Ground-state bootstrap of a double well coupled to three harmonic modes

On the whole of ℝ⁴, with ħ = 1, H = ½(p_x² + p_y² + p_z² + p_w²) + V and
  V = 0.25(x² − 1)² + 0.25(y − x²)² + (z − y)² + 0.5(w − x/2)².
Bound the ground energy E₀ on both sides.

Bounds, including derived ones, are rounded outwards (lower ones down, upper ones up). Widths and growth factors come from the printed numbers, and keep two significant digits.

Expanded, V = 0.5x⁴ − 0.5x²y − 0.375x² − 0.5xw + 1.25y² − 2yz + z² + 0.5w² + 0.25. The ground state is invariant under (x, w) → (−x, −w). The partial derivatives of V are
  V_x = 2x³ − xy − 0.75x − 0.5w
  V_y = −0.5x² + 2.5y − 2z
  V_z = −2y + 2z
  V_w = −0.5x + w
Stationarity, ⟨[H, O]⟩ = 0, gives
  O = xp_x: ⟨p_x²⟩ = 2⟨x⁴⟩ − ⟨x²y⟩ − 0.75⟨x²⟩ − 0.5⟨xw⟩
  O = yp_y: ⟨p_y²⟩ = −0.5⟨x²y⟩ + 2.5⟨y²⟩ − 2⟨yz⟩
  O = zp_z: ⟨p_z²⟩ = −2⟨yz⟩ + 2⟨z²⟩
  O = wp_w: ⟨p_w²⟩ = −0.5⟨xw⟩ + ⟨w²⟩
  O = p_y: −0.5⟨x²⟩ + 2.5⟨y⟩ − 2⟨z⟩ = 0
  O = p_z: −2⟨y⟩ + 2⟨z⟩ = 0
So E₀ = ⟨ε⟩, with ε = 1.5x⁴ − 1.25x²y − 0.75x² − xw + 2.5y² − 4yz + 2z² + w² + 0.25.

Every state has ⟨O†O⟩ ≥ 0, and the ground state also has ⟨O†[H, O]⟩ ≥ 0, as O cannot lower its energy. For O = ∂_x + W, with a polynomial W, these are ⟨P⟩ ≥ 0 and ⟨N⟩ ≥ 0, where
  P = xV_x + W² − W_x, N = ½V_xx − 2WV_x + 0.5|∇W|², and likewise in the other variables.

From below:
  O = ∂_x + 0.52x − 0.32w: P₁ = 2x⁴ − x²y − 0.4796x² − 0.8328xw + 0.1024w² − 0.52
  O = ∂_y + 1.3y − 0.75z − 0.56x²: P₂ = 0.3136x⁴ − 1.956x²y + 0.84x²z + 4.19y² − 3.95yz + 0.5625z² − 1.3
  O = ∂_z − 0.75y + 1.1z − 0.37x²: P₃ = 0.1369x⁴ + 0.555x²y − 0.814x²z + 0.5625y² − 3.65yz + 3.21z² − 1.1
  O = ∂_w − 0.32x + 0.89w: P₄ = 0.1024x² − 1.0696xw + 1.7921w² − 0.89
  ε − 0.5P₁ − 0.5P₂ − 0.5P₃ − 0.5P₄ = 0.27475x⁴ − 0.0495x²y − 0.013x²z − 0.5614x² − 0.0488xw + 0.12375y² − 0.2yz + 0.11375z² + 0.05275w² + 2.155
This equals 1.81 + Σ vᵀGv, where the positive pivots of G's Gaussian elimination show that it is a sum of squares:
  v = (z, y, x², 1), G = [0.11375, −0.1, −0.0065, 0; −0.1, 0.12375, −0.02475, 0; −0.0065, −0.02475, 0.27475, −0.2872; 0, 0, −0.2872, 0.345], pivots ≈ 0.11, 0.036, 0.25, 0.013
  v = (w, x), G = [0.05275, −0.0244; −0.0244, 0.013], pivots ≈ 0.053, 0.0017
Hence E₀ ≥ 1.81.

Give weight 1 to x and weight 2 to y, z, w and each momentum. Both conditions, for all O up to a total weight, and stationarity, for products of two such O, form a semidefinite program in the moments. Its least and greatest ⟨H⟩ bound E₀, and its duals are checked exactly. The width between the bounds is relative to the zero-point energy, E₀ − min V ≈ 2.31.

constraints | free moments | lower | upper | width | seconds
⟨V⟩ with position moments only | 11 | 0 | none | — | 0.01
weight 2, without ⟨O†[H, O]⟩ ≥ 0 | 8 | 1.93 | none | — | 0.02
weight 2 (10 operators) | 8 | 1.93 | 2.66 | 0.32 | 0.04
weight 3 (18 operators) | 24 | 2.2996 | 2.387 | 0.038 | 0.07
weight 4 (54 operators) | 66 | 2.307891 | 2.307925 | 1.5×10⁻⁵ | 1
weight 5 (90 operators) | 176 | 2.30790677 | 2.30790732 | 2.4×10⁻⁷ | 8

Trial states give E₀ ≤ 2.59 (Hartree product) and E₀ ≤ 2.30790772 (20 oscillator states a variable). The bootstrap's upper bound passes the first at weight 3.

With constraints left out at weight 4, each bound's distance from the opposite end of the best interval, [2.30790677, 2.30790732], grows by the factor in brackets:

restriction | lower | upper
momenta appear in no product | 2.287 (×1300) | 2.61 (×17000)
no product of two momenta | 2.30752 (×24) | 2.30860 (×38)
⟨O†O⟩ only to weight 3 | 2.30767 (×15) | 2.30879 (×48)
no O of weight 4 acts on x | 2.3028 (×310) | 2.347 (×2100)
no O of weight 4 acts on z | 2.307807 (×6.1) | 2.30837 (×25)

The same constraints bound other means. The further columns are uncertified.

mean of | certified at weight 4 | a loose optimum at weight 2, without ⟨O†[H, O]⟩ ≥ 0 | Hartree product state
y | [0.53649, 0.53658] | 1.16 | 0.48
z | [0.53649, 0.53658] | 1.16 | 0.48
x² | [0.53649, 0.53658] | 1.16 | 0.48
y² | [0.92535, 0.92542] | 1.94 | 0.55
z² | [1.01770, 1.01778] | 2.04 | 0.58
w² | [0.55567, 0.55570] | 0.68 | 0.50
x²y² | [0.61158, 0.61170] | not fixed | 0.26
z²w² | [0.58028, 0.58034] | not fixed | 0.29
y²w² | [0.53111, 0.53118] | not fixed | 0.27

The covariance of x² and y² is in [0.11501, 0.11526], so they are correlated. The variance of w is at least 0.555, so the dipole sum rule makes its polarizability at least 4 × 0.555² ≥ 1.232. The harmonic approximation min V + ½Σω, with min V ≈ 0 and ω ≈ 0.34, 0.97, 1.90, 2.26, gives 2.735, which is provably too high.